A Delsarte–Yudin test of the cross-polytope in 14 dimensions as a ground state of exp(−4r²) on S¹³

N = 28 classical particles lie on the unit sphere in ℝ¹⁴, and r is the chord between two. The energy E sums exp(−4r²) over all 378 pairs, and E₀ is its minimum. The candidate is the vectors in ℝ¹⁴ with 1 entry ±1 and any others 0, normalized.

Bounds are rounded outwards (lower ones down, upper ones up).

A vector that shares j nonzero positions with a given one, i of them with the opposite sign, can be chosen in C(1, j) C(j, i) C(13, 1 − j) 2^(1 − j) ways, and the inner product is j − 2i.

With t = x·y = 1 − r²/2, a pair has f(t) = exp(8t − 8). The zonal polynomials of S¹³ are P₁ = t, P₂ = (14t² − 1)/13, P₃ = (16t³ − 3t)/13, P₄ = (96t⁴ − 32t² + 1)/65, … Decimals are calculated from unrounded values, and then rounded.
t | partners n | f | P₂ | P₃ | P₄
−1 | 1 | 1.12535175×10⁻⁷ | 1 | −1 | 1
0 | 26 | 0.000335462628 | −1/13 | 0 | 1/65
So E/N = ½ Σ n f = 0.00436107043. The candidate's structure factors S_k = 1 + Σ n P_k are S₁ = 0, S₂ = 0, S₃ = 0, S₄ = 12/5, so it's a 3-design. Any configuration's S_k are sums of squares, and for h = Σ c_k P_k,
2E/N = 28c₀ − h(1) + Σ n (f − h) + Σ_(k≥1) c_k S_k.
A bound needs h ≤ f and c₁, c₂, … ≥ 0.

Equality needs h to touch f at each of the candidate's values of t, tangentially except at −1. That takes degree 2, which the design's strength covers. The divided differences of f at −1, 0, 0 are
order 0: 1.12535175×10⁻⁷, 0.000335462628, 0.000335462628
order 1: 0.000335350093, 0.00268370102
order 2: 0.00234835093
Newton's products expand as
t + 1 = 1 + P₁
(t + 1)t = 1/14 + P₁ + (13/14) P₂
So h = 0.00050320198 + 0.00268370102 P₁ + 0.00218061158 P₂. The slack f − h = (t + 1)t² f⁽³⁾(ξ)/6 is nonnegative, like every derivative of f.

Hence E₀/N ≥ (28c₀ − h(1))/2 ≈ (28 × 0.00050320198 − 0.00536751458)/2. Both slack sums vanish exactly on the candidate, so it is a ground state, and 0.00436107 ≤ E₀/N ≤ 0.00436108. Newton's products have no negative coefficient on P₁, P₂, …, so the proof works for every f with nonnegative derivatives: the candidate is universally optimal in Cohn and Kumar's sense.

Lower degrees give 0.00336 (degree 1, contacts at −0.037).